Choosing operators to bound an observable: 7 electrons in 5 orbitals of BeF at 3.35 Å

BeF, with its nuclei 3.35 Å apart along z. We keep 7 electrons in 5 localized ROHF/cc-pVDZ orbitals of the doublet, and freeze the other 6. Filled in the mean field: 1 = px(F), 2 = py(F), 3 = s(Be). Half filled: 4 = pz(F). Empty: 5 = py(Be).

Let a_p and b_p remove an up and a down electron from orbital p, and E_pq = a_p†a_q + b_p†b_q. Then H = Σ h_pq E_pq + ½ Σ (pq|rs) (E_pq E_rs − δ_qr E_ps) is defined by these rounded integrals, with h_pq = h_qp and (pq|rs) = (qp|rs) = (rs|pq). Any others are set to zero. That can drop small repulsion integrals, apart from their mean field, which we add to h. With that and the rounding, this H is only a model of the active space. Energies are in millihartree.
h11 = −4351, h22 = −4351, h33 = −1452, h44 = −4388, h55 = −1268, h25 = 38, h34 = 196
(11|11) = 919, (11|22) = 827, (11|33) = 159, (11|44) = 836, (11|55) = 150, (22|22) = 919, (22|33) = 159, (22|44) = 836, (22|55) = 150, (33|33) = 343, (33|44) = 163, (33|55) = 341, (44|44) = 938, (44|55) = 154, (55|55) = 365
(12|12) = 46, (14|14) = 46, (24|24) = 46, (34|34) = 4, (35|35) = 73
(11|25) = −9, (11|34) = −42, (22|25) = −10, (22|34) = −42, (33|34) = 13, (44|25) = −9, (44|34) = −47, (55|34) = 14
(13|14) = −3, (23|24) = −3, (35|45) = 6

E₀ is the lowest energy of this finite-basis H for 7 electrons with total spin 1/2. ⟨H⟩ is linear in the moments γ_pq = ⟨E_pq⟩ and Γ(pq|rs) = ⟨E_pq E_rs⟩ − δ_qr γ_ps, the spin-free one- and two-electron reduced density matrices (RDMs). As H is real, we can take the state to be real, with γ_pq = γ_qp and Γ(pq|rs) = Γ(rs|pq) = Γ(qp|sr). Minimizing ⟨H⟩ over all values of the moments that meet a chosen set of necessary conditions is a semidefinite program, and gives a lower bound (the variational 2-RDM method, or bootstrap).

Our operators are the excitations E_pq, the triplet excitations M_pq = √6 b_p†a_q, the singlet pairs S_pq = b_q a_p + b_p a_q, the triplet pairs T_pq = √6 a_q a_p, the hole pairs S† and T†, and c_p = √2 a_p and c†. The square roots only clear fractions. Averaging a state over all directions of its spin leaves γ and Γ unchanged, so we always do so, for trial states too. Then γ and Γ determine the averages of our operators' products. Normal ordering gives
⟨E_pq†E_rs⟩ = δ_pr γ_qs + Γ(qp|rs)
⟨M_pq†M_rs⟩ = 3δ_pr γ_qs − Γ(qp|rs) − 2Γ(qs|rp)
⟨S_pq†S_rs⟩ = Γ(pr|qs) + Γ(ps|qr)
⟨T_pq†T_rs⟩ = Γ(pr|qs) − Γ(ps|qr)
For holes, add 2δ_pq w_rs + 2δ_rs w_pq − δ_ps w_rq − δ_rq w_ps to each Γ(pq|rs), where w = δ − γ.

The N-representability conditions that we impose are:
- Sum rules, two for the number of electrons and one for the total spin: Σ γ_pp = 7, Σ_r Γ(pq|rr) = 6γ_pq and Σ Γ(pq|qp) = −12.
- Box bounds: 0 ≤ γ_pp ≤ 2, 0 ≤ Γ(pp|qq) ≤ 4, and any other γ is within ±1 and Γ within ±2.
- ⟨A†A⟩ ≥ 0 for each single operator A above.
- The square O†O has ⟨O†O⟩ ≥ 0 for every real combination O of the operators in a chosen basis, so that their moment matrix ⟨A†B⟩ is positive semidefinite. It has a block for each type of operator, and the constant 1 counts as type E. Complete blocks give the P (S, T), Q (S†, T†) and G (E, M) conditions.

This H is small enough to diagonalize, so we do that first. To make a trial state, we take the main kets of the exact lowest state, and optimize and round their amplitudes. This trial state, which we don't normalize, gives an upper bound. In its kets, pq creates the singlet pair a_p†b_q† + a_q†b_p†, pp creates a_p†b_p†, and a lone p creates a_p†.
ψ = 50|11 22 33 4⟩ − 12|11 22 55 4⟩ + |11 22 55 3⟩
Its energy is U ≈ −14469.954, and its correlation energy, counted from its first ket, is 17.0. The orbitals hold 2.00, 2.00, 1.89, 1.00 and 0.11 electrons. By the gap we mean U minus the lower bound, and by a gain or loss a rise or fall of the lower bound. We also solve with complete blocks beforehand, and use that bound and E₀ to judge our progress and decide when to stop.

We want to bound X = γ55 in the lowest state with this number and spin. It is the number of electrons in orbital 5, and is 0.110 in ψ. That lowest state has ⟨H⟩ ≤ U, so we add that to the conditions, and find the least and the greatest X that they allow. We start from 73 operators, add 2 by a greedy search for the energy's bound, and drop 52 that add little to it. That gives this basis:
Block E: 1, E11, E25, E33, E34, E43, E44, E55
Block S: S33, S34, S35, S45, S55
Block S†: S11†, S13†, S14†, S22†, S33†, S34†, S44†, S55†
Block T: T35, T45

We first find the interval that complete blocks allow, so that we can stop if ours gets nearly as narrow. At each step we look for single operators or groups of up to three that would rule out the solution at either end, and shortlist them by cheap estimates that use ψ. We try each candidate by solving for both ends again, and keep the one that narrows the interval most per operator. Those that we show or work through are picked afterwards: the winner, the best for each end and for the energy, and a sample that favours the better ones. We give each with the lowest eigenvalue that its block would have at each end's solution, and with what it would gain for the energy's own lower bound. The ends are rounded outwards, and their rises and falls follow from the rounded ends. Choices are made before rounding, and ties or very near ties are broken arbitrarily. Gains, losses and computed bounds follow from the rounded gaps, so a very small gain or loss shows as zero. Moments, matrix entries, weights and other diagnostics are each rounded from unrounded values, so they can disagree in the last digits, or show as zero when small. Numbers are computed in floating point unless they are called proved. Proved bounds are also rounded outwards, and the proof rounds U up. By the minimizer we mean the optimal moments, taken near their analytic centre if they aren't unique.

Step 1. Now 0.002 ≤ X ≤ 0.349, and the gap is 12.68. We try 12 candidates, and show 6.
The solution with the greatest X has Γ(23|42) = 2 (0.00 in ψ; coefficient −6 in ⟨H⟩, counting every term with this moment). For A = S23† and B = S24†,
⟨A†A⟩ = 2 − γ22 − γ33 + Γ(22|33) + Γ(23|32) = 0
⟨A†B⟩ = −γ34 + Γ(22|34) + Γ(23|42) = 2.01, ⟨B†B⟩ = 2 − γ22 − γ44 + Γ(22|44) + Γ(24|42) = 0
So O = A − B has ⟨O†O⟩ = −4.0, against 0 in ψ.
add | eigenvalue at the least X | at the greatest | rise of the least X | fall of the greatest | gain for the energy
E52 | −0.00053 | −0.10 | 0.000 | 0.006 | 0.35
M22, M34 | −4.0 | −3.0 | 0.056 | 0.144 | 10.89
S25 | −0.000042 | −0.30 | 0.000 | 0.000 | 0.00
S23†, S24† | −2.0 | −2.0 | 0.068 | 0.199 | 12.05
S25† | −0.0035 | −0.34 | 0.000 | 0.003 | 0.06
T23†, T24† | −2.0 | −1.6 | 0.064 | 0.186 | 11.78
We keep S23† and S24†.

Step 2. Now 0.0702 ≤ X ≤ 0.1496, and the gap is 0.633. We try 16 candidates, and show 7.
The solution with the greatest X has Γ(25|33) = −0.59 (0.00 in ψ; coefficient 0 in ⟨H⟩) and γ25 = −0.34 (0.00 in ψ; coefficient 76 in ⟨H⟩). For A = E55, B = E11, C = E33 and D = E52,
⟨A†A⟩ = γ55 + Γ(55|55) = 0.297
⟨A†B⟩ = Γ(11|55) = 0.299, ⟨B†B⟩ = γ11 + Γ(11|11) = 4
⟨A†C⟩ = Γ(33|55) = 0.003, ⟨B†C⟩ = Γ(11|33) = 3.694, ⟨C†C⟩ = γ33 + Γ(33|33) = 3.687
⟨A†D⟩ = γ25 + Γ(25|55) = −0.43, ⟨B†D⟩ = Γ(11|25) = −0.68, ⟨C†D⟩ = Γ(25|33) = −0.59, ⟨D†D⟩ = γ22 + Γ(25|52) = 1.85
So O = A − 0.8B + 0.8C + 0.2D has ⟨O†O⟩ = −0.054, against 0.085 in ψ.
add | at the least | at the greatest | rise | fall | energy
E52 | −0.018 | −0.044 | 0.0104 | 0.0156 | 0.344
M11, M25 | −0.51 | −0.61 | 0.0000 | 0.0000 | 0.000
M25, M55 | −0.081 | −0.21 | 0.0005 | 0.0026 | 0.037
S23 | −0.12 | −0.19 | 0.0000 | 0.0000 | 0.000
S44 | −0.00074 | −0.00014 | 0.0000 | 0.0001 | 0.002
S45† | −0.00034 | −0.0085 | 0.0000 | 0.0000 | 0.000
T24 | −0.000023 | −0.00044 | 0.0000 | 0.0000 | 0.000
We keep E52, which moves an electron from py(F) to py(Be).

Step 3. Now 0.0806 ≤ X ≤ 0.1340, and the gap is 0.289. We try 15 candidates, and show 5.
The solution with the greatest X has γ44 = 1.05 (1.00 in ψ). For A = T24† and B = T23†,
⟨A†A⟩ = 6 − 3γ22 − 3γ44 + Γ(22|44) − Γ(24|42) = 0
⟨A†B⟩ = −3γ34 + Γ(22|34) − Γ(23|42) = 0.035, ⟨B†B⟩ = 6 − 3γ22 − 3γ33 + Γ(22|33) − Γ(23|32) = 0.09
So O = A − 0.4B has ⟨O†O⟩ = −0.014, against 0 in ψ.
add | at the least | at the greatest | rise | fall | energy
E23, E24 | −0.0033 | −0.0062 | 0.0003 | 0.0007 | 0.010
E35, E45, E53 | −0.0038 | −0.0083 | 0.0006 | 0.0016 | 0.022
S23 | −0.000044 | −0.000005 | 0.0000 | 0.0000 | 0.000
S44 | −0.0013 | −0.00039 | 0.0000 | 0.0001 | 0.001
T23†, T24† | −0.0065 | −0.012 | 0.0006 | 0.0013 | 0.020
We keep T23† and T24†.

Step 4. Now 0.0812 ≤ X ≤ 0.1327, and the gap is 0.269. We try 17 candidates, and show 7.
The solution with the greatest X has Γ(45|54) = −0.13 (−0.05 in ψ; coefficient 0 in ⟨H⟩). For A = E45, B = E35 and C = E53,
⟨A†A⟩ = γ55 + Γ(45|54) = 0
⟨A†B⟩ = Γ(35|54) = 0.0130, ⟨B†B⟩ = γ55 + Γ(35|53) = 0.131
⟨A†C⟩ = Γ(35|45) = −0.016, ⟨B†C⟩ = Γ(35|35) = −0.492, ⟨C†C⟩ = γ33 + Γ(35|53) = 1.86
So O = A − 0.9B − 0.2C has ⟨O†O⟩ = −0.014, against 0.055 in ψ.
add | at the least | at the greatest | rise | fall | energy
E35, E45, E53 | −0.0039 | −0.0080 | 0.0006 | 0.0015 | 0.020
E13, E14 | −0.0040 | −0.0072 | 0.0004 | 0.0010 | 0.013
M11, M55 | −0.0017 | −0.0060 | 0.0002 | 0.0006 | 0.006
M22, M55 | −0.010 | −0.016 | 0.0003 | 0.0004 | 0.006
S25 | −0.00031 | −0.00050 | 0.0000 | 0.0000 | 0.000
S35† | −0.029 | −0.051 | 0.0000 | 0.0000 | 0.000
T24 | −0.00026 | −0.00087 | 0.0000 | 0.0000 | 0.000
We keep E35, E45 and E53.

Step 5. Now 0.0818 ≤ X ≤ 0.1312, and the gap is 0.249. We try 19 candidates, and show 5.
The solution with the greatest X has γ33 = 1.867 (1.891 in ψ) and γ34 = −0.015 (−0.005 in ψ; coefficient 392 in ⟨H⟩). For A = E13 and B = E14,
⟨A†A⟩ = γ33 + Γ(13|31) = 0
⟨A†B⟩ = γ34 + Γ(13|41) = −0.015, ⟨B†B⟩ = γ44 + Γ(14|41) = 0.027
So O = A + 0.4B has ⟨O†O⟩ = −0.0077, against 0 in ψ.
add | at the least | at the greatest | rise | fall | energy
E13, E14 | −0.0037 | −0.0064 | 0.0004 | 0.0009 | 0.012
E54 | −0.00032 | −0.00045 | 0.0001 | 0.0002 | 0.003
M25, M55 | −0.0062 | −0.0087 | 0.0000 | 0.0000 | 0.000
S44 | −0.0011 | −0.00042 | 0.0001 | 0.0001 | 0.001
T45† | −0.000094 | −0.000061 | 0.0000 | 0.0000 | 0.000
We keep E13 and E14.

Step 6. Now 0.0822 ≤ X ≤ 0.1303, and the gap is 0.237. We try 19 candidates, and show 7.
The solution with the greatest X has Γ(22|55) = 0.251 (0.219 in ψ) and Γ(55|55) = 0.129 (0.110 in ψ). For A = M25 and B = M55,
⟨A†A⟩ = 3γ55 − 2Γ(22|55) − Γ(25|52) = 0.000
⟨A†B⟩ = −3Γ(25|55) = 0.010, ⟨B†B⟩ = 3γ55 − 3Γ(55|55) = 0.003
So O = A − 0.9B has ⟨O†O⟩ = −0.016, against 0 in ψ.
add | at the least | at the greatest | rise | fall | energy
M22, M55 | −0.0092 | −0.015 | 0.0002 | 0.0004 | 0.006
E54 | −0.00032 | −0.00045 | 0.0001 | 0.0002 | 0.003
M25, M55 | −0.0064 | −0.0089 | 0.0000 | 0.0000 | 0.000
S23 | −0.000086 | −0.000044 | 0.0000 | 0.0000 | 0.000
S24 | −0.00062 | −0.0019 | 0.0000 | 0.0000 | 0.000
S25† | −0.0014 | −0.0016 | 0.0000 | 0.0002 | 0.002
T24 | −0.00021 | −0.00064 | 0.0000 | 0.0000 | 0.000
We keep M22 and M55.

Step 7. Now 0.0824 ≤ X ≤ 0.1299, and the gap is 0.231. We try 20 candidates, and show 7.
The solution with the greatest X has Γ(55|55) = 0.129 (0.110 in ψ). For A = M55, B = M22 and C = M11,
⟨A†A⟩ = 3γ55 − 3Γ(55|55) = 0.0035
⟨A†B⟩ = −Γ(22|55) − 2Γ(25|52) = −0.010, ⟨B†B⟩ = 3γ22 − 3Γ(22|22) = 0.030
⟨A†C⟩ = −Γ(11|55) − 2Γ(15|51) = 0.020, ⟨B†C⟩ = −Γ(11|22) − 2Γ(12|21) = 0, ⟨C†C⟩ = 3γ11 − 3Γ(11|11) = 0.08
So O = A + 0.3B − 0.2C has ⟨O†O⟩ = −0.0046, against 0 in ψ.
add | at the least | at the greatest | rise | fall | energy
E15, E51 | −0.000002 | −0.000002 | 0.0000 | 0.0000 | 0.000
E54 | −0.00032 | −0.00044 | 0.0001 | 0.0002 | 0.002
M11 | −0.0014 | −0.0044 | 0.0001 | 0.0003 | 0.002
M44 | −0.0010 | −0.0020 | 0.0000 | 0.0001 | 0.001
S11 | −0.000004 | −0.000003 | 0.0000 | 0.0000 | 0.000
S35† | −0.022 | −0.038 | 0.0000 | 0.0000 | 0.000
T24 | −0.00015 | −0.00049 | 0.0000 | 0.0000 | 0.000
We keep M11, which flips the spin in px(F).

Step 8. Now 0.0825 ≤ X ≤ 0.1296, and the gap is 0.229. We try 19 candidates, and show 9.
The solution with the greatest X has Γ(55|55) = 0.129 (0.110 in ψ). For A = M55, B = M11 and C = M44,
⟨A†A⟩ = 3γ55 − 3Γ(55|55) = 0.0031
⟨A†B⟩ = −Γ(11|55) − 2Γ(15|51) = 0.0127, ⟨B†B⟩ = 3γ11 − 3Γ(11|11) = 0.061
⟨A†C⟩ = −Γ(44|55) − 2Γ(45|54) = 0.085, ⟨B†C⟩ = −Γ(11|44) − 2Γ(14|41) = 0, ⟨C†C⟩ = 3γ44 − 3Γ(44|44) = 2.90
So O = A − 0.2B − 0.03C has ⟨O†O⟩ = −0.0020, against 0.0027 in ψ.
add | at the least | at the greatest | rise | fall | energy
M25 | −0.0041 | −0.0063 | 0.0000 | 0.0000 | 0.000
M25, M33, M34 | −0.013 | −0.011 | 0.0000 | 0.0001 | 0.001
M33 | −0.000092 | −0.00094 | 0.0000 | 0.0000 | 0.001
M34 | −0.00017 | −0.00022 | 0.0000 | 0.0000 | 0.001
M44 | −0.0011 | −0.0023 | 0.0001 | 0.0004 | 0.005
S11 | −0.000004 | −0.000003 | 0.0000 | 0.0000 | 0.000
S35† | −0.021 | −0.035 | 0.0000 | 0.0000 | 0.000
T24 | −0.00014 | −0.00041 | 0.0000 | 0.0000 | 0.000
T35† | −0.020 | −0.033 | 0.0000 | 0.0000 | 0.000
We keep M44, which flips the spin in pz(F).

Step 9. Now 0.0826 ≤ X ≤ 0.1292, and the gap is 0.224. We try 21 candidates, and show 7.
The solution with the least X has Γ(33|33) = 1.915 (1.890 in ψ) and γ55 = 0.083 (0.110 in ψ). For A = M33, B = M25 and C = M34,
⟨A†A⟩ = 3γ33 − 3Γ(33|33) = 0.004
⟨A†B⟩ = −2Γ(23|35) − Γ(25|33) = 0.0140, ⟨B†B⟩ = 3γ55 − 2Γ(22|55) − Γ(25|52) = 0.020
⟨A†C⟩ = 3γ34 − 3Γ(33|34) = 0.007, ⟨B†C⟩ = −2Γ(23|45) − Γ(25|43) = −0.022, ⟨C†C⟩ = 3γ44 − 2Γ(33|44) − Γ(34|43) = 0.12
So O = A − 0.7B − 0.2C has ⟨O†O⟩ = −0.010, against 0.013 in ψ.
add | at the least | at the greatest | rise | fall | energy
E54 | −0.00031 | −0.00043 | 0.0001 | 0.0001 | 0.002
M25, M33, M34 | −0.012 | −0.013 | 0.0000 | 0.0001 | 0.001
M33 | −0.00022 | −0.00014 | 0.0000 | 0.0000 | 0.000
M52 | −0.000022 | −0.000010 | 0.0000 | 0.0000 | 0.000
S11 | −0.000004 | −0.000003 | 0.0000 | 0.0000 | 0.000
S25 | −0.00092 | −0.0024 | 0.0000 | 0.0000 | 0.000
S25† | −0.0036 | −0.0079 | 0.0001 | 0.0002 | 0.002
We keep S25†, which puts a singlet pair into py(F) and py(Be).

Step 10. Now 0.0827 ≤ X ≤ 0.1290, and the gap is 0.222. We try 20 candidates, and show 5.
The solution with the greatest X has Γ(35|35) = −0.486 (−0.454 in ψ; coefficient 73 in ⟨H⟩) and Γ(45|54) = −0.12 (−0.05 in ψ; coefficient 0 in ⟨H⟩). For A = E35, B = E45, C = E53 and D = E54,
⟨A†A⟩ = γ55 + Γ(35|53) = 0.12839
⟨A†B⟩ = Γ(35|54) = 0.00845, ⟨B†B⟩ = γ55 + Γ(45|54) = 0.0073
⟨A†C⟩ = Γ(35|35) = −0.48640, ⟨B†C⟩ = Γ(35|45) = −0.0188, ⟨C†C⟩ = γ33 + Γ(35|53) = 1.8684
⟨A†D⟩ = Γ(35|45) = −0.0188, ⟨B†D⟩ = Γ(45|45) = 0.005, ⟨C†D⟩ = γ34 + Γ(35|54) = −0.005, ⟨D†D⟩ = γ44 + Γ(45|54) = 0.91
So O = A − 0.5B + 0.26C + 0.02D has ⟨O†O⟩ = −0.00051, against 0.015 in ψ.
add | at the least | at the greatest | rise | fall | energy
E24 | −0.0015 | −0.0012 | 0.0000 | 0.0000 | 0.000
E54 | −0.00031 | −0.00043 | 0.0001 | 0.0002 | 0.003
M33 | −0.00036 | −0.00051 | 0.0000 | 0.0000 | 0.001
T24 | −0.00013 | −0.00044 | 0.0000 | 0.0000 | 0.000
T45† | −0.00010 | −0.000091 | 0.0000 | 0.0000 | 0.000
We keep E54, which moves an electron from pz(F) to py(Be).

We have added 16 operators. We stop here, because our limited search finds no candidate that gains much per operator, though a wider one might. A greedy search for the energy's bound, in which we allow larger groups, would have added E52, M22, M44, M55, S23†, S24†, S25†, T13†, T14†, T23† and T24† instead. It takes two more steps, which we undo because they gain less per operator than this search's threshold for a last step, about 1.0% of the gap. For X the threshold was 0.4% of the interval's width, so the comparison isn't on equal terms.
basis | least X | greatest X | energy's gap
chosen for X | 0.082 | 0.129 | 0.219
chosen for the energy | 0.090 | 0.115 | 0.064
complete | 0.092 | 0.113 | 0.046

For a proof, we bound H + fX from below with our basis, where 1/|f| is about the multiplier of the energy condition at each end. The certificates, rounded to rational numbers and verified in exact arithmetic, prove that in every state with this number and spin:
⟨H⟩ + 21X ≥ −14468.215, so ⟨H⟩ ≤ −14469.953 gives X ≥ 0.082.
⟨H⟩ − 17X ≥ −14472.144, so ⟨H⟩ ≤ −14469.953 gives X ≤ 0.129.
So we have proved 0.082 ≤ X ≤ 0.129 in the lowest state of this H with this number and spin. The exact state from our earlier diagonalization has X ≈ 0.102.